Width of the third band of the optical superlattice −2.5 cos 2x + 4 cos 4x

An atom on the infinite line has H = −d²/dx² + V with V = −2.5 cos 2x + 4 cos 4x, of period π, in recoil units. Bound the width of band 3, counting the lowest as 1.

Bounds are rounded outwards (lower ones down, upper ones up). Percentages, and bounds on the width for this V, come from the printed numbers.

V is even, so by Floquet theory gap n lies between the levels aₙ and bₙ that grow out of cos nx and sin nx. Band 3 runs from max(a₂, b₂) to min(a₃, b₃), and bounding all four as below shows that these are a₂ and a₃. Subdividing the period proves V ≥ v = −4.2, against −6.5 from the amplitudes alone.

a₂ is the second level among 1, cos 2x, cos 4x, …, where
V × 1 = −2.5 cos 2x + 4 cos 4x
V cos 2x = −1.25 + 2 cos 2x − 1.25 cos 4x + 2 cos 6x
V cos 4x = 2 − 1.25 cos 2x − 1.25 cos 6x + 2 cos 8x
Twice the mean of f(H − E)g, for f and g up to cos 4x, is the matrix

  [−2E, −2.5, 4]
  [−2.5, 6 − E, −1.25]
  [4, −1.25, 16 − E]

At E = 6.13 its pivots in Gaussian elimination (exact in sign) are −12.3, 0.380 and −0.0600. As two are negative, min–max gives a₂ < 6.13. On the omitted waves H − E ≥ q² + v − E, where q ≥ 6 is the wave number. So the Schur complement is at least the matrix minus Σ uuᵀ/(q² + v − E), with u each wave's column of couplings. For the lower bound take E = 6.01:

omitted | u | denominator
cos 6x | (0, 2, −1.25) | 36 − 4.2 − 6.01 = 25.79
cos 8x | (0, 0, 2) | 64 − 4.2 − 6.01 = 53.79

The entries that change are
(2, 2): −0.01 − 4/25.79 ≈ −0.16510
(2, 3): −1.25 + 2.5/25.79 ≈ −1.15306
(3, 3): 9.99 − 1.5625/25.79 − 4/53.79 ≈ 9.85505

The pivots become −12.0, 0.355 and 0.0827. As only one is negative, a₂ ≥ 6.01.

a₃ is the second level among cos x, cos 3x, cos 5x, …, where
V cos x = −1.25 cos x + 0.75 cos 3x + 2 cos 5x
V cos 3x = 0.75 cos x − 1.25 cos 5x + 2 cos 7x
V cos 5x = 2 cos x − 1.25 cos 3x − 1.25 cos 7x + 2 cos 9x
Up to cos 5x the matrix is

  [−0.25 − E, 0.75, 2]
  [0.75, 9 − E, −1.25]
  [2, −1.25, 25 − E]

At E = 8.99 its pivots are −9.24, 0.0709 and −0.248. As two are negative, a₃ < 8.99. For the lower bound take E = 8.88:

omitted | u | denominator
cos 7x | (0, 2, −1.25) | 49 − 4.2 − 8.88 = 35.92
cos 9x | (0, 0, 2) | 81 − 4.2 − 8.88 = 67.92

The entries that change are
(2, 2): 0.12 − 4/35.92 ≈ 0.00864
(2, 3): −1.25 + 2.5/35.92 ≈ −1.18040
(3, 3): 16.12 − 1.5625/35.92 − 4/67.92 ≈ 16.01761

The pivots become −9.13, 0.0703 and 1.76. As only one is negative, a₃ ≥ 8.88.

So 2.75 ≤ a₃ − a₂ ≤ 2.98. With other numbers of waves in each sector:

waves | a₂ | a₃ | uncertainty/width | time
2 | [5.78, 6.49] | [8.85, 9.07] | 32% | 2 ms
3 | [6.01, 6.13] | [8.88, 8.99] | 8.0% | 2 ms
4 | [6.0271, 6.0306] | [8.89765, 8.89823] | 0.14% | 2 ms
5 | [6.02742, 6.02755] | [8.897686, 8.897766] | 0.0073% | 2 ms
6 | [6.0274261, 6.0274281] | [8.89768911, 8.89768937] | 7.9×10⁻⁵% | 3 ms

The width therefore lies in [2.87026101, 2.87026327], about 57% of the free value 9 − 4.

A band's Wannier function is centred on x = 0 if its two edges have the same parity, and on π/2 otherwise (Kohn, Zak). Certified with up to 24 waves, and rounded outwards:

band | bottom | top | centre
1 | a₀ ≥ −0.848 | a₁ ≤ −0.483 | 0
2 | b₁ ≥ 0.845 | b₂ ≤ 1.785 | 0
3 | a₂ ≥ 6.027 | a₃ ≤ 8.898 | 0
4 | b₃ ≥ 9.994 | b₄ ≤ 15.936 | 0
5 | a₄ ≥ 16.519 | a₅ ≤ 25.099 | 0

Changing one amplitude:

amplitude of cos 4x | width of band 3
−4 | [3.15, 3.16]
0 | [4.51, 4.52]
2 | [3.58, 3.59]
4 | [2.87, 2.88]
8 | [1.99, 2.00]
12 | [1.55, 1.56]